C–D stretches of buta-2,3-dienenitrile, deuterated, with 3 quanta

In buta-2,3-dienenitrile (SMILES C=C=CC#N), take 2 C–D bonds that share their C atom (with D in place of H), namely those of the CD₂ group, and no other motion. With Δrᵢ a bond's extension and Morse parameters a = 1.93 Å⁻¹, let xᵢ = aᵢΔrᵢ ∈ ℝ, pᵢ = −i∂/∂xᵢ and yᵢ = 1 − exp(−xᵢ). Masses, angles and B3LYP/def2-SVP force constants, rounded, give in cm⁻¹

H = 36.4(p₁² + p₂²) − 4.85p₁p₂ + 37400(y₁² + y₂²) + 340y₁y₂.

With eigenvalues E₀ ≤ E₁ ≤ … counted by multiplicity, enclose the cluster E₆ to E₉, in which the bonds share 3 quanta. All claims are about this model, not about experiment.

Bounds, including derived ones and the highest Ritz value, are rounded outwards (lower ones down, upper ones up), and the fraction paid for each cross term is rounded up. Percentages come from the printed numbers.

Uncoupled, the Morse levels are 2333.547(v + ½) − 36.4(v + ½)². In products of those states the cluster's diagonal energies are 8879.8 for |30⟩, |03⟩; 9026.0 for |21⟩, |12⟩. Moving one quantum gives elements such as ⟨30|H|21⟩ = −113.7 and ⟨21|H|12⟩ = −131.4; for harmonic bonds 1 and 2 with a single quantum it would be −2.425·32.05 + 170/32.05 = −72.4, where 32.05 is √(37400/36.4). The eigenvalues of this block are the usual local-mode estimate, and are not bounds.

To count levels, pay for each cross term out of its two squares (2|ab| ≤ a² + b²). That leaves 0.933 of the pᵢ² terms and 0.995 of the yᵢ² terms, so H is at least a sum of Morse oscillators with levels 2248.376(v + ½) − 33.9612(v + ½)². It gives E₆ ≥ 8568.9, which is 195 too low. But it has just 10 states with at most 3 quanta, and the lowest of the others, |04⟩, proves E₁₀ ≥ 10545.6.

That is 1347 above the highest Ritz value in those 10 products, 9198.15, so Temple's inequality, with that Ritz vector's variance, gives E₉ ≥ 9173.32. For the other levels it would divide by spacings inside the cluster. Lehmann's method needs only the outer gap: if (H − λ)(H − 10545.6) is negative on a j-dimensional space, then E_(10−j) > λ. The table gives the distance between Lehmann's and Ritz's bounds before rounding (but with their floating-point margins), for three levels and for the widest in the cluster, which is also given relative to the cluster's spread of 427.

quanta in the basis | functions | E₀ | E₆ | E₉ | widest | widest/spread | time
≤ 3 | 10 | 0.0025 | 18 | 25 | 25 | 5.9% | 20 ms
≤ 5 | 21 | 2.6×10⁻⁵ | 3.1 | 0.91 | 3.1 | 0.73% | 20 ms
≤ 7 | 36 | 5.2×10⁻⁷ | 0.014 | 0.027 | 0.031 | 0.0073% | 30 ms
≤ 9 | 55 | 1.7×10⁻⁷ | 0.00071 | 0.00059 | 0.00075 | 0.00018% | 40 ms

The best enclosures are 2313.98059 ≤ E₀ ≤ 2313.98060 and the following. The last column is the Ritz state's weight on products with all quanta in one bond, uncertified.

level | enclosure | block's eigenvalue | which is | weight
E₆ | [8763.73111, 8763.73183] | 8769.55 | too high | 0.53
E₇ | [8835.72695, 8835.72765] | 8841.54 | too high | 0.89
E₈ | [8998.77538, 8998.77614] | 9004.73 | too high | 0.47
E₉ | [9190.32881, 9190.32941] | 9195.76 | too high | 0.11

The same calculation encloses the lower clusters. The lowest 2 levels of a cluster span [138.26, 138.27] with 1 quantum, [106.61, 106.62] with 2 and [71.995, 71.997] with 3. So for these C–D bonds the span provably shrinks from 1 to 3 quanta.

Gaps and ratios use the printed bounds unless stated. Intermediate decimals and uncertified values are each rounded from full precision.